Bottom of the lowest band, from local energies, in a tetragonal lattice with space group P4₂/mcm

A particle in the infinite continuum has H = −∇² + V, where

V = −0.2 C₁ + 0.3 C₂
C₁ = cos x + cos y
C₂ = sin x sin y cos z

The coordinates are the phases bᵢ·r of the cell's reciprocal basis, so ∇² = ∂x² + ∂y² + 0.75∂z², with energies in units of ħ²b₁²/2m. Reciprocal vectors G = (h, j, l) have integer entries, and |G|² = h² + j² + 0.75l². Bound the least energy E₀, which is measured from V's mean.

Bounds are rounded outwards (lower ones down, upper ones up). Percentages come from the printed numbers.

Term by term V ≥ −(0.2×2 + 0.3×1) = −0.7, and subdividing the cell proves V ≥ v = −0.434. To improve on E₀ ≥ −0.434, write H = (∇ + ∇S)†·(∇ + ∇S) + ε, with S real and periodic. Here ε = V + ∇²S − |∇S|² is the local energy of exp(−S). The first term is nonnegative and annihilates exp(−S), so min ε ≤ E₀ ≤ max ε (Barta).

Build S from C₁ and C₂. Each symmetrized wave C below has −∇²C = tC, so its coefficient in ∇Cᵢ·∇Cⱼ is that in CᵢCⱼ times (tᵢ + tⱼ − t)/2.

wave | t | size at most
C₁ | 1 | 2
C₂ | 2.75 | 1
C₃ = cos x cos y | 2 | 1
C₄ = cos 2z | 3 | 1
C₅ = cos 2x + cos 2y | 4 | 2
C₆ = sin 2x sin y cos z + sin x sin 2y cos z | 5.75 | 2
C₇ = cos 2x cos 2z + cos 2y cos 2z | 7 | 2
C₈ = cos 2x cos 2y | 8 | 1
C₉ = cos 2x cos 2y cos 2z | 11 | 1

C₁² = 1 + 2 C₃ + (1/2) C₅, so |∇C₁|² = 1 − (1/2) C₅
C₁C₂ = (1/2) C₆, so ∇C₁·∇C₂ = −(1/2) C₆
C₂² = 1/8 + (1/8) C₄ − (1/8) C₅ − (1/8) C₇ + (1/8) C₈ + (1/8) C₉, so |∇C₂|² = 11/32 + (5/32) C₄ − (3/32) C₅ + (3/32) C₇ − (5/32) C₈ − (11/32) C₉

For S = s₁C₁ + s₂C₂, ε has mean −s₁² − 0.34375 s₂², and its terms include C₁ times −0.2 − s₁ and C₂ times 0.3 − 2.75 s₂.

The coefficients −0.2 and 6/55 would make ∇²S cancel V. Tuned for a term-by-term estimate, S = −0.2 C₁ + 0.11 C₂ gives
ε = −0.044159375 − 0.0025 C₂ − 0.001890625 C₄ + 0.021134375 C₅ − 0.022 C₆ − 0.001134375 C₇ + 0.001890625 C₈ + 0.004159375 C₉.
The waves add up to at most 0.09898 in size, so E₀ ≥ −0.1432.

Tuned for the true minimum, S = −0.17 C₁ + 0.099 C₂ gives
ε = −0.03226909375 − 0.03 C₁ + 0.02775 C₂ − 0.00153140625 C₄ + 0.01536884375 C₅ − 0.01683 C₆ − 0.00091884375 C₇ + 0.00153140625 C₈ + 0.00336909375 C₉.
At (π/2, π/2, π), ε ≈ −0.0856, and subdivision proves −0.0865 ≤ ε ≤ 0.061 everywhere.

Since min ε is concave in S, it can be maximized numerically, and then proved by subdivision. The listed waves join S in order of their terms' sizes in the last ε above. The shortfall is measured from the upper end of −0.0432389 ≤ E₀ ≤ −0.0432388, which Ritz's method and a Schur complement give in 716 fully symmetric functions (the ground state is positive, so it has that symmetry).

waves in S | rounded coefficients of C₁, C₂ | E₀ ≥ | relative shortfall | time
C₁ and C₂ | −0.17, 0.100 | −0.0860 | 99% | 37 ms
+ C₅, C₆ | −0.20, 0.11 | −0.0526 | 22% | 0.1 s
+ C₄, C₇, C₉ | −0.20, 0.11 | −0.0481 | 11% | 0.5 s
+ C₃, C₈ | −0.20, 0.11 | −0.0475 | 9.9% | 0.6 s
+ 9 more from the previous row's ε | −0.20, 0.11 | −0.04366 | 0.97% | 0.5 s
+ 18 more from the previous row's ε | −0.20, 0.11 | −0.043272 | 0.077% | 1.3 s

Second-order perturbation theory gives −0.2²×1/1 − 0.3²×(1/8)/2.75 ≈ −0.04409, which is provably too low, by about 2.0% of |E₀|.

Scale V by λ, and compare the first row's bound and relative shortfall with those of the Schur complement on the 4 functions of least t, which lowers λV among the rest to a floor proved afresh for each λ. Barta's bounds use the unrounded coefficients.

λ | E₀ at most | floor of λV | rounded coefficients in S | Barta | Schur
0.25 | −0.002752220 | −0.109 | −0.049, 0.027 | −0.00617 (124%) | −0.002752234 (0.00051%)
1 | −0.0432388 | −0.434 | −0.17, 0.100 | −0.0860 (99%) | −0.043252 (0.031%)
4 | −0.5643 | −1.74 | −0.45, 0.31 | −0.778 (38%) | −0.5712 (1.2%)
16 | −4.21 | −6.94 | −0.95, 0.81 | −4.64 (10%) | −4.90 (16%)

Barta's bound is the higher only at λ = 16.